Ground-state phase diagram of the hard-core lattice gas on the chain

The infinite chain has a site at every integer x, and R is the distance between two sites. Each site has an occupation n = 0 or 1, and H = Σ V nᵢnⱼ − Σ μ nᵢ, counting each pair once, with couplings labelled by symmetry class. No two particles may form a pair of class 1, 2, 3, 4 or 5.

class | R² | example | pairs per site
1 | 1 | 0 to 1 | 1
2 | 4 | 0 to 2 | 1
3 | 9 | 0 to 3 | 1
4 | 16 | −3 to 1 | 1
5 | 25 | −4 to 1 | 1
6 | 36 | −4 to 2 | 1
7 | 49 | −5 to 2 | 1

Bound the ground-state energy per site, E₀, for all real V₆, V₇ and μ.

With spatial averages θ = ⟨n⟩ and P = ⟨nᵢnⱼ⟩, the energy per site is E = −μθ + V₆P₆ + V₇P₇. An inequality that holds in every state of a small cluster can be averaged over all the cluster's symmetry images. That makes it a linear constraint on these moments in any configuration, periodic or not. Below, a, b, c, … are the values on a cluster's sites, in order, and brackets give the classes of their pairs.

On the straight row a at −5, b at 1, c at 2 [bc excluded; ab in class 6; ac in 7], the integer N = b+c−a has ⟨N⟩ = θ and ⟨N²⟩ = 3θ − 2P₆ − 2P₇, so N(N−1) ≥ 0 gives L₁ = θ − P₆ − P₇ ≥ 0.
On the straight row a at −3, b at −2, c at −1, d at 0, e at 1, f at 2, g at 3, k at 4 [ab, ac, ad, ae, af, bc, bd, be, bf, bg, cd, ce, cf, cg, ck, de, df, dg, dk, ef, eg, ek, fg, fk, gk excluded; ag, bk in 6; ak in 7], N = a+b+c+d+e+f+g+k has ⟨N⟩ = 8θ and ⟨N²⟩ = 8θ + 4P₆ + 2P₇, so (N−1)(N−2) ≥ 0 gives L₂ = 1 − 8θ + 2P₆ + P₇ ≥ 0.

These, with the obvious P₆ ≥ 0 and P₇ ≥ 0, enclose a polytope with 4 vertices. As E is linear, its least value at a vertex bounds E₀ from below.

vertex | k with Lₖ = 0 | θ | P₆ | P₇ | E
I | 1 | 0 | 0 | 0 | 0
II | 1, 2 | 1/6 | 1/6 | 0 | (V₆ − μ)/6
III | 1, 2 | 1/7 | 0 | 1/7 | (V₇ − μ)/7
IV | 2 | 1/8 | 0 | 0 | −μ/8

Periodic structures realize these:
I: the empty lattice.
II: particles only where x ≡ 0 mod 6 (6-site cell).
III: particles only where x ≡ 0 mod 7 (7-site cell).
IV: particles only where x ≡ 0 mod 8 (8-site cell).

As all 4 are realized, the bound is always exact. A realized vertex is a ground state wherever no adjacent vertex (in brackets) is lower:
I: V₆ ≥ μ (II), V₇ ≥ μ (III), μ ≤ 0 (IV).
II: μ ≥ V₆ (I), 6V₇ + μ ≥ 7V₆ (III), μ ≥ 4V₆ (IV).
III: μ ≥ V₇ (I), 7V₆ ≥ 6V₇ + μ (II), μ ≥ 8V₇ (IV).
IV: μ ≥ 0 (I), 4V₆ ≥ μ (II), 8V₇ ≥ μ (III).

The last table starts from the box in which each moment has its own range, and admits the Lₖ by cluster size. It counts the region's vertices and those that a structure realizes. The searches whose results were kept took 0.02 s, with candidate clusters and inequalities already listed.

inequalities | vertices | realized | relative volume
none | 8 | 1 | 2020
up to 3 sites | 4 | 1 | 336
up to 8 sites | 4 | 4 | 1.00